Delsarte–Yudin bounds for 26 particles on the sphere S³ with the soft-core repulsion 1/(1 + (r/0.8)³)

N = 26 classical particles lie on the unit sphere in ℝ⁴, and r is the chord between two. The energy E sums 1/(1 + (r/0.8)³) over all 325 pairs, and E₀ is its minimum. Particles may coincide.

Bounds are rounded outwards (lower ones down, upper ones up). Gaps and the slack on the trial come from the printed bounds, and shares of the slack are rounded so that they add up.

Write 1/(1 + (r/0.8)³) as f(t), with t = x·y = 1 − r²/2. The zonal polynomials of S³ are P₁ = t, P₂ = (4t² − 1)/3, P₃ = 2t³ − t, P₄ = (16t⁴ − 12t² + 1)/5, P₅ = (16t⁵ − 16t³ + 3t)/3, … By the addition theorem, each structure factor S_k = 1 + (1/13) Σ_pairs P_k(t) is a sum of squares. For h = Σ c_k P_k,
E = 338 c₀ − 13 h(1) + Σ_pairs (f − h) + 13 Σ_(k≥1) c_k S_k,
so E₀ ≥ 338 c₀ − 13 h(1) if h ≤ f and c₁, c₂, … ≥ 0. Numerically f = 0.229 + 0.331 P₁ + 0.268 P₂ + 0.159 P₃ + 0.0682 P₄ + 0.0139 P₅ − 0.0103 P₆ − 0.0166 P₇ − 0.0147 P₈ + … The negative P₆ term rules out h = f.

Linear programs find h, and interval arithmetic proves h ≤ f. The dual optimum (uncertified) gives a particle w partners at each contact point t, and its first negative S_k shows the least degree worth trying next.
degree | t (w) with w ≥ 0.01 | f(t) | lower bound | next S_k ≤ −0.002 (k ≤ 20) | seconds
1 | −0.04 (25) | 0.146 | 47.3 | S₂ = −7.3 | 0.05
2 | −1 (4.8), 0.188 (20.2) | 0.06, 0.198 | 55.81 | S₃ = −7.3 | 0.07
3 | −0.54 (11.7), 0.397 (13.3) | 0.087, 0.279 | 61.46 | S₄ = −3.0 | 0.05
4 | −1 (1.5), −0.356 (12.7), 0.468 (10.8) | 0.06, 0.103, 0.318 | 62.741 | S₅ = −1.9 | 0.08
5 | −0.866 (2.7), −0.316 (11.4), 0.447 (10.7), 1 (0.17) | 0.066, 0.107, 0.306, 1 | 63.028 | S₈ = −1.4 | 0.07
8 | −1 (0.64), −0.764 (2.7), −0.3 (10.8), 0.448 (10.7), 1 (0.18) | 0.06, 0.072, 0.109, 0.306, 1 | 63.036 | S₉ = −1.0 | 0.08
11 | −0.947 (1.6), −0.544 (4), −0.274 (8.5), 0.442 (10.8), 1 (0.2) | 0.062, 0.086, 0.112, 0.303, 1 | 63.042 | – | 0.09

The best of 300 descents has, numerically, 7 kinds of site, with t from −0.903 to 0.626. Its S_k start 1×10⁻⁷, 0.00029, 0.0037, 0.016, 0.0030, 2.1, 2.7, 0.39. Its verified energy gives 63.042 ≤ E₀ ≤ 63.180. Random positions average 74.37, so the correlation energy (the amount that the upper bound saves) is 11.19. Relative to the correlation energy, the gap is 142% at degree 1, 66% at 2, 15% at 3, 3.9% at 4, 1.4% at 5, 1.3% at 8 and 1.2% at 11.

A short certificate is exactly
h = 0.22489 + 0.3186 P₁ + 0.2501 P₂ + 0.1395 P₃ + 0.0548 P₄ + 0.0121 P₅,
with h ≤ f proved on 22 subintervals. It has h(1) = 0.99999 against f(1) = 1, so E₀ ≥ 63.012. Its slack on the trial is 0.168. From unrounded values, the S_k supply 11.5% of that, including S₃ (4.0%) and S₄ (6.6%). The table shares out the rest, assigning the trial's pairs to the nearest local minimum of f − h.
t | P₁, P₂, P₃, P₄, P₅ | f | h | pairs | share of slack
−0.863 | −0.863, 0.66, −0.422, 0.188, 0.012 | 0.06646 | 0.06641 | 40 | 2.7%
−0.321 | −0.321, −0.196, 0.255, −0.013, −0.163 | 0.10653 | 0.10647 | 156 | 20.8%
0.448 | 0.448, −0.066, −0.268, −0.153, 0.065 | 0.30622 | 0.30618 | 129 | 65.0%
1 | 1, 1, 1, 1, 1 | 1.00000 | 0.99999 | 0 | 0%

The same h gives E₀ ≥ 0.112445N² − 0.499995N for every N.
N | lower | upper
24 | 52.768 | 52.877
25 | 57.778 | 57.904
26 | 63.012 | 63.180
27 | 68.472 | 68.668
28 | 74.157 | 74.381